Two bosons and an impurity in a one-dimensional trap

Two identical bosons A of mass 4 and an atom B of mass 1 move on a continuous line, each in a harmonic trap with ħ = ω = 1. Pairs repel by gδ(x − x′), with g(AA) = 1 and g(AB) = 1. E is the third level of even parity of the internal motion, without the centre of mass's ½.

Bounds are rounded outwards (lower ones down, upper ones up). Gaps come from the printed numbers.

In mass-scaled coordinates this is a plane oscillator, where a pair of reduced mass μ makes a δ line of strength γ = g√μ: 1√2 = 1.4142 for AA and 1√(4/5) = 0.89443 for AB. Each ordering fills a wedge of angle φ, with cos²φ = 2 × (4/5)/4² = 1/10 (71.57°) for AAB and cos²φ = (4/5) × (4/5)/1² = 16/25 (36.87°) for ABA. Free levels are 1, 3, 3, 5, 5, 5, 7, 7, …, and hard cores on all three pairs give 1 + 180°/36.87° in ABA, so 3 ≤ E ≤ 5.883.

In the free states with (2, 0) and (0, 2) quanta along and across AA, √π V = 1.4142 × [[1, 0], [0, 1/2]] + 2 × 0.89443 × [[83/200, 27/200], [27/200, 163/200]] ≈ [[2.157, 0.241], [0.241, 2.165]], with eigenvalues 1.920 and 2.402, so first order estimates 3 + 2.402/√π = 4.355.

Weinstein weakens each line by letting it act on only n Hermite modes. With G their free resolvent, each negative eigenvalue of 1/γ + G(ε) is a level lifted above ε. Take ε = 3.57 and the mode exp(−x²/2), which leaves 3.07 for the motion across. On one line G = Γ(−1.285)/2Γ(−0.785) = −0.3213. Between lines √π G = Σⱼ C(2j, j) 4⁻ʲ cos²ʲφ/(2j + 1 − ε):
AA and AB: −1/2.57 − (1/20)/0.57 + (3/800)/1.43 + (1/3200)/3.43 + 2.73×10⁻⁵/5.43 + …, so the whole series gives G = −0.2675
AB and the other AB: −1/2.57 − (8/25)/0.57 + (96/625)/1.43 + (256/3125)/3.43 + 0.0459/5.43 + …, so G = −0.4535.
On AA and the normalized sum of the AB modes (whose coupling to AA gains √2), 1/γ + G = [[0.7071 − 0.3213, −0.3783], [−0.3783, 1.1180 − 0.3213 − 0.4535]], with eigenvalues −0.014 and 0.743. Of three free levels under 3.57, two can stay, so E ≥ 3.57. At 3.62, [[0.437, −0.367], [−0.367, 0.426]] lifts zero of three, too few.

Rayleigh–Ritz with polynomials in each wedge's polar coordinates gives upper bounds. Gaps are relative to the shift from 3, about 0.996.
n | trial functions | lower | upper | gap | time
1 | hard cores | 3.57 | 5.89 | 233% | 80 ms
2 | 15 | 3.88 | 4.09 | 21% | 80 ms
4 | 45 | 3.985 | 3.997 | 1.2% | 90 ms
8 | 91 | 3.9937 | 3.9961 | 0.24% | 0.14 s
16 | 191 | 3.99541 | 3.99607 | 0.066% | 0.26 s
32 | 305 | 3.99585 | 3.99607 | 0.022% | 0.65 s
So 3.99585 ≤ E ≤ 3.99607. Eight modes give 3.627 without AA (whose trial ⟨V⟩ is 0.276) and 3.487 without AB (whose trial ⟨V⟩ is 0.423).

The same methods enclose the other low levels of this symmetry.
level | free | bounds (lower at n = 8) | all cores hard
lowest | 1 | [2.1492, 2.1504] | 1 + 180°/71.57° ≈ 3.515 in AAB
second | 3 | [3.79635, 3.79646] | 3 + 180°/71.57° ≈ 5.515 in AAB
fourth | 5 | [5.373140, 5.373172] | 1 + 360°/71.57° ≈ 6.030 in AAB
fifth | 5 | [5.73337, 5.73365] | 5 + 180°/71.57° ≈ 7.515 in AAB
sixth | 5 | [5.8926, 5.8963] | 3 + 180°/36.87° ≈ 7.882 in ABA

Scaling all couplings:
g(AA), g(AB) | lower at n = 16 | upper
0.1, 0.1 | 3.1314286 | 3.1314313
0.5, 0.5 | 3.58013 | 3.58033
2, 2 | 4.5084 | 4.5096
10, 10 | 5.407415 | 5.407439